An electron in a nanocrystal of cubic symmetry with 42 facets

In nm, the crystal is cut out by x ≤ 3, x + y ≤ 4 and 2x + y + z ≤ 7, with their images under every permutation and sign change of x, y and z. Bound the lowest eigenvalue λ of the continuum −∇² with hard walls, and the confinement energy 38.1λ/m meV for an effective mass of m = 0.067 electron masses.

Bounds are rounded outwards (lower ones down, upper ones up). Gaps, percentages and energies in meV come from the printed bounds.

facet | copies | corners | area | distance from (0, 0, 0) | copies×area/distance
x = 3 | 6 | (3, 0, −1), (3, 1, 0), (3, 0, 1), (3, −1, 0) | 2 | 3 | 4
x + y = 4 | 12 | (2, 2, −1), (1, 3, 0), (2, 2, 1), (3, 1, 0) | 2√2 | 2√2 | 12
2x + y + z = 7 | 24 | (3, 0, 1), (3, 1, 0), (2, 2, 1), (7/4, 7/4, 7/4), (2, 1, 2) | 9√6/8 | 7√6/6 | 162/7

The volume is 12 + 32 + 63 = 107, and a ball of that volume has a lower level (Faber–Krahn), so λ ≥ 1.137. A trial state that is constant on scaled copies of the surface gives λ ≤ π²Σ(area/distance)/(3×volume) ≈ π²×39.143/(3×107.00), at most 1.204.

The section at height z or −z has the area S = 28 − 4z² for 0 ≤ z ≤ 1, 92/3 − 16z/3 − 4z²/3 for 1 ≤ z ≤ 7/4, −2 + 32z − 12z² for 7/4 ≤ z ≤ 2 and 62 − 32z + 4z² for 2 ≤ z ≤ 3. By Faber–Krahn in the plane it costs at least V = (2.4048255…)²π/S, so the lowest level of −f″ + Vf is a lower bound. With each slab's least V, integrate −f″ + Vf = 1.04f downwards from f(3) = 0:

down to z | largest S | V ≥ | −f′/f
2.8 | 3.760 | 4.83 | 5.25
2.6 | 5.840 | 3.11 | 2.80
2.4 | 8.240 | 2.20 | 1.95
2.2 | 10.96 | 1.65 | 1.49
2 | 14.00 | 1.29 | 1.19
1.8 | 16.72 | 1.08 | 0.967
1.6 | 18.72 | 0.970 | 0.799
1.4 | 20.59 | 0.882 | 0.661
1.2 | 22.347 | 0.813 | 0.544
1 | 24.00 | 0.757 | 0.439
0.8 | 25.44 | 0.714 | 0.343
0.6 | 26.56 | 0.684 | 0.254
0.4 | 27.36 | 0.664 | 0.170
0.2 | 27.84 | 0.652 | 0.089
0 | 28.00 | 0.648 | 0.0098

With no node and f still growing at the middle, λ ≥ 1.04. Among states even under x → −x, y → −y and z → −z, Liu's Crouzeix–Raviart bound (9072 faces) puts the first two levels above 1.09 and 3.26. Given the second, Lehmann–Goerisch turns each Ritz upper bound into a lower one, here with polynomials on 93 tetrahedra:

degree | functions | lower | upper | gap/upper | time
2 | 139 | 1.142 | 1.159 | 1.5% | 30 ms
3 | 450 | 1.1481 | 1.1496 | 0.13% | 70 ms
4 | 1046 | 1.14854 | 1.14895 | 0.036% | 0.1 s
6 | 3465 | 1.148701 | 1.148771 | 0.0061% | 0.6 s

With 1.148701 ≤ λ ≤ 1.148771, the energy is 653.216 to 653.257 meV, of which Faber–Krahn proves 99% and the slices 91%. The lowest level that is odd under x → −x lies in [2.3474, 2.3485], by the same method, so it is 681.60 to 682.28 meV higher.